LiH³⁺ at a bond length of 8, 5fσ state: a lower bound for an excited state, by cutting at its nodes

An electron moves around two fixed nuclei on the z axis: A, of charge 3, at z = −4, and B, of charge 1, at z = 4. Its distances are a from A and b from B. In atomic units, without the constant Coulomb energy between A and B,
  H = −∇²/2 + V, with V = −3/a − 1/b.
Use the prolate spheroidal coordinates λ = (a + b)/8 and μ = (a − b)/8, and let p = λ² − μ², so that λ ≥ 1, −1 ≤ μ ≤ 1 and V = μ/(2p) − λ/p. The eigenfunctions with angular momentum 0 about the axis can be taken to be a function of λ times a function of μ. E is the energy of the one with one node in λ and three nodes in μ, named here by its united-atom limit. Numerically, E ≈ −0.380692 (computed). The task is to prove E ≥ −0.382 without a basis set.

On functions of λ and μ, 32p(H + 0.382) acts as the sum of
  L = −(λ² − 1)∂²/∂λ² − 2λ∂/∂λ + 12.224λ² − 32λ and
  M = −(1 − μ²)∂²/∂μ² + 2μ∂/∂μ + 16μ − 12.224μ².
Let F be L's eigenvalue with one node, and G be M's with three nodes. If −0.382 is replaced by a higher energy, F + G falls, because p > 0, and it vanishes at E. So the claim is that F + G ≥ 0. Numerically F ≈ −8.0817 and G ≈ 8.1636, so the two lower bounds can afford to lose 0.0819 between them.

To bound an eigenvalue with n nodes, cut the range at any n points. Vanishing there is n conditions, so by the min–max principle the eigenvalue is at least the lowest of the pieces' own lowest eigenvalues, for functions that vanish at the cuts. Nothing is lost if the cuts are at the true nodes. By Barta's inequality, a piece's lowest eigenvalue is at least the infimum of w = Lφ/φ, or Mφ/φ, for any smooth φ that is positive inside it. Take φ to be exp(−S) times a factor that vanishes at the cuts, with separate coefficients in S on each piece. Each round works on one variable, and first tries moving its cuts, if any are free to move. If there are none, or that wins back too little of the loss, it adds a term instead. The terms to try are drawn at random from a short list, with some constants sized from the computed mean of λ on its outermost piece. They are judged by the total over the pieces, since moving the cuts can share out a gain. Optimized values are only computed. The losses come from the printed numbers, as does the final percentage, which is rounded up.

A hydrogen-like 5f orbital with this energy has its radial node at r ≈ 4.58. At that distance from the axis in the midplane, λ = √(1 + 0.0625r²), so first cut at λ = 1.5.
On 1 ≤ λ ≤ 1.5, with φ = (1.5 − λ) exp(−αλ),
  w = −α²(λ² − 1) + (2α − 32)λ + 12.224λ² − 2α(λ² − 1)/(1.5 − λ) + 2λ/(1.5 − λ).
The best choice is α ≈ 1.07, for which inf w ≈ −13.9.
On λ ≥ 1.5, with φ = (λ − 1.5) exp(−αλ),
  w = −α²(λ² − 1) + (2α − 32)λ + 12.224λ² + 2α(λ² − 1)/(λ − 1.5) − 2λ/(λ − 1.5).
The best choice is α ≈ 2.26, for which inf w ≈ −2.5.

First cut μ at the nodes of the united atom's spherical harmonic, μ = −0.77, 0 and 0.77.
On −1 ≤ μ ≤ −0.77, with φ = (−0.77 − μ) exp(−αμ),
  w = −α²(1 − μ²) + (16 − 2α)μ − 12.224μ² − 2α(1 − μ²)/(−0.77 − μ) − 2μ/(−0.77 − μ).
The best choice is α ≈ 1.89, for which inf w ≈ −15.7.
On −0.77 ≤ μ ≤ 0, with φ = −μ(0.77 + μ) exp(−αμ),
  w = −α²(1 − μ²) + (16 − 2α)μ − 12.224μ² + (−2 + 1.54μ + 6μ²)/(μ(0.77 + μ)) − 2α(1 − μ²)(−0.77 − 2μ)/(μ(0.77 + μ)).
The best choice is α ≈ 1.298, for which inf w ≈ 1.0.
On 0 ≤ μ ≤ 0.77, with φ = μ(0.77 − μ) exp(−αμ),
  w = −α²(1 − μ²) + (16 − 2α)μ − 12.224μ² − (−2 − 1.54μ + 6μ²)/(μ(0.77 − μ)) + 2α(1 − μ²)(0.77 − 2μ)/(μ(0.77 − μ)).
The best choice is α ≈ −0.593, for which inf w ≈ 16.0.
On 0.77 ≤ μ ≤ 1, with φ = (μ − 0.77) exp(−αμ),
  w = −α²(1 − μ²) + (16 − 2α)μ − 12.224μ² + 2α(1 − μ²)/(μ − 0.77) + 2μ/(μ − 0.77).
The best choice is α ≈ −1.71, for which inf w ≈ 15.8.

Round 1. The bounds lose 5.8 on F and 24 on G, so work on G. The lowest piece is −1 ≤ μ ≤ −0.77. A piece's level rises as it shrinks, so adjust the cuts numerically, towards equal bounds. This stalls partway. Rounded, the new cuts are at μ = −0.912, −0.496 and 0.466, and inf w on the pieces is 4.4, 5.4, 6.8 and 8.7.

Round 2. The bounds lose 5.8 on F and 3.8 on G, so work on F. The lowest piece is 1 ≤ λ ≤ 1.5. A piece's level rises as it shrinks, so adjust the cut numerically, towards equal bounds. Rounded, the new cut is at λ = 1.27, and inf w on the pieces is −8.76 and −8.76.

Round 3. The bounds lose 0.68 on F and 3.8 on G, so work on G. An attempt to move the cuts stalls far from equal bounds. The piece whose bound is furthest below its own computed level is −0.496 ≤ μ ≤ 0.466, where the best S is about 0.444μ, for which w is 11.5, 6.9, 8.3, 9.8 and 10.6 at μ = −0.4, −0.2, 0, 0.2 and 0.4. Try another term in S:
  term | inf w on each piece
  1/(2 − μ) | 4.6, 5.5, 7.3, 9.1
  μ⁶ | 4.6, 5.5, 7.4, 9.0
  ln(2 + μ) | 4.6, 5.5, 7.1, 9.0
Keep μ⁶, whose unrounded total is as high as any, so that S = αμ + βμ⁶.

Round 4. The bounds lose 0.68 on F and 3.6 on G, so work on G. The lowest piece is −1 ≤ μ ≤ −0.912. A piece's level rises as it shrinks, so adjust the cuts numerically, towards equal bounds. Rounded, the new cuts are at μ = −0.9203, −0.5466 and 0.3178, and inf w on the pieces is 7.909, 7.903, 7.910 and 7.907.

Round 5. The bounds lose 0.68 on F and 0.26 on G, so work on F. An attempt to move the cut gains little. The piece whose bound is furthest below its own computed level is λ ≥ 1.27, where the best S is about 2.43λ, for which w is 6.42, −6.97, −8.75, −3.23 and 38.26 at λ = 1.3, 1.48, 1.84, 2.74 and 4.51. Try another term in S:
  term | inf w on each piece
  1/λ | −8.64, −7.91
  λ² | −8.65, −8.76
  ln(3 + λ) | −8.64, −8.23
  ln(λ) | −8.63, −7.71
  λ³ | −8.65, −8.76
On the unbounded piece, λ² or λ³ would send w to −∞, so neither is ever used there, and the last entry in such a row is just the old bound.
Keep ln(λ), which has the highest total, so that S = αλ + β ln(λ).

Round 6. The bounds lose 0.55 on F and 0.26 on G, so work on F. The lowest piece is 1 ≤ λ ≤ 1.27. A piece's level rises as it shrinks, so adjust the cut numerically, towards equal bounds. Rounded, the new cut is at λ = 1.2586, and inf w on the pieces is −8.150 and −8.150.

Round 7. The bounds lose 0.068 on F and 0.26 on G, so work on G. An attempt to move the cuts gains little. The piece whose bound is furthest below its own computed level is −0.5466 ≤ μ ≤ 0.3178, where the best S is about 0.7298μ + 3.78μ⁶, for which w is 14.04, 8.53, 8.26, 9.69 and 11.69 at μ = −0.5, −0.31, −0.11, 0.08 and 0.25. Try another term in S:
  term | inf w on each piece
  1/(2 + μ) | 7.937, 7.965, 7.985, 7.960
  ln(1 + μ²) | 7.938, 7.972, 7.920, 7.948
  ln(2 − μ) | 7.937, 7.967, 7.911, 7.969
Keep 1/(2 + μ), which has the highest total, so that S = αμ + βμ⁶ + γ/(2 + μ).

Round 8. The bounds lose 0.068 on F and 0.23 on G, so work on G. An attempt to move the cuts gains little. The piece whose bound is furthest below its own computed level is −0.5466 ≤ μ ≤ 0.3178, where the best S is about 0.893μ + 3.04μ⁶ + 0.8/(2 + μ), for which w is 11.68, 8.20, 8.57, 10.02 and 11.72 at μ = −0.5, −0.31, −0.11, 0.08 and 0.25. Try another term in S:
  term | inf w on each piece
  ln(1 + μ²) | 7.938, 7.972, 8.768, 7.987
  μ³ | 7.938, 7.971, 8.811, 7.987
  1/(2 − μ) | 7.938, 7.972, 8.817, 7.986
  μ² | 7.938, 7.972, 8.847, 7.988
Keep μ², which has the highest total, so that S = αμ + βμ⁶ + γ/(2 + μ) + δμ².

Round 9. The bounds lose 0.068 on F and 0.23 on G, so work on G. The lowest piece is −1 ≤ μ ≤ −0.9203. A piece's level rises as it shrinks, so adjust the cuts numerically, towards equal bounds. Rounded, the new cuts are at μ = −0.9208, −0.54982 and 0.34666, and inf w on the pieces is 8.1625, 8.1603, 8.1607 and 8.1608.

Round 10. The bounds lose 0.068 on F and 0.0033 on G, so work on F. An attempt to move the cut gains little. The piece whose bound is furthest below its own computed level is λ ≥ 1.2586, where the best S is about 3.156λ − 1.26 ln(λ), for which w is −7.951, −7.984, −8.128, −7.379 and 2.777 at λ = 1.29, 1.47, 1.83, 2.73 and 4.5. Try another term in S:
  term | inf w on each piece
  1/λ | −8.147, −8.042
  1/(1 + λ) | −8.147, −8.076
  ln(3 + λ) | −8.147, −8.081
Keep 1/λ, which has the highest total, so that S = αλ + β ln(λ) + γ/λ.

The bounds are now about −8.1467 and 8.1603, whose sum is safely positive. So it is enough to prove F ≥ −8.153 and G ≥ 8.153. On each piece, try subsets of the terms, and keep the fewest that leave room for rounding. Round their coefficients one at a time, optimizing the rest again. With these rounded coefficients, each piece's inequality is one for a polynomial on an interval, and is proved by Bernstein subdivision:
  1 ≤ λ ≤ 1.2586: φ = (1.2586 − λ) exp(−S) with S = 2.916λ − 0.97 ln(λ) gives w ≥ −8.153
  λ ≥ 1.2586: φ = (λ − 1.2586) exp(−S) with S = 3.156λ − 1.26 ln(λ) gives w ≥ −8.153
  −1 ≤ μ ≤ −0.9208: φ = (−0.9208 − μ) exp(−S) with S = 20.35μ − 1.37μ⁶ + 23/(2 + μ) gives w ≥ 8.153
  −0.9208 ≤ μ ≤ −0.54982: φ = (0.9208 + μ)(−0.54982 − μ) exp(−S) with S = 3.127μ + 0.179μ⁶ − 4.1/(2 + μ) + 1.4μ² gives w ≥ 8.153
  −0.54982 ≤ μ ≤ 0.34666: φ = (0.34666 − μ)(0.54982 + μ) exp(−S) with S = 3.218μ + 0.7μ⁶ + 9.55/(2 + μ) − 1.13μ² gives w ≥ 8.153
  0.34666 ≤ μ ≤ 1: φ = (μ − 0.34666) exp(−S) with S = 3.311μ + 16/(2 + μ) − 1.1μ² gives w ≥ 8.153
Hence F + G ≥ 0, and E ≥ −0.382, which is within 0.35% of the computed E.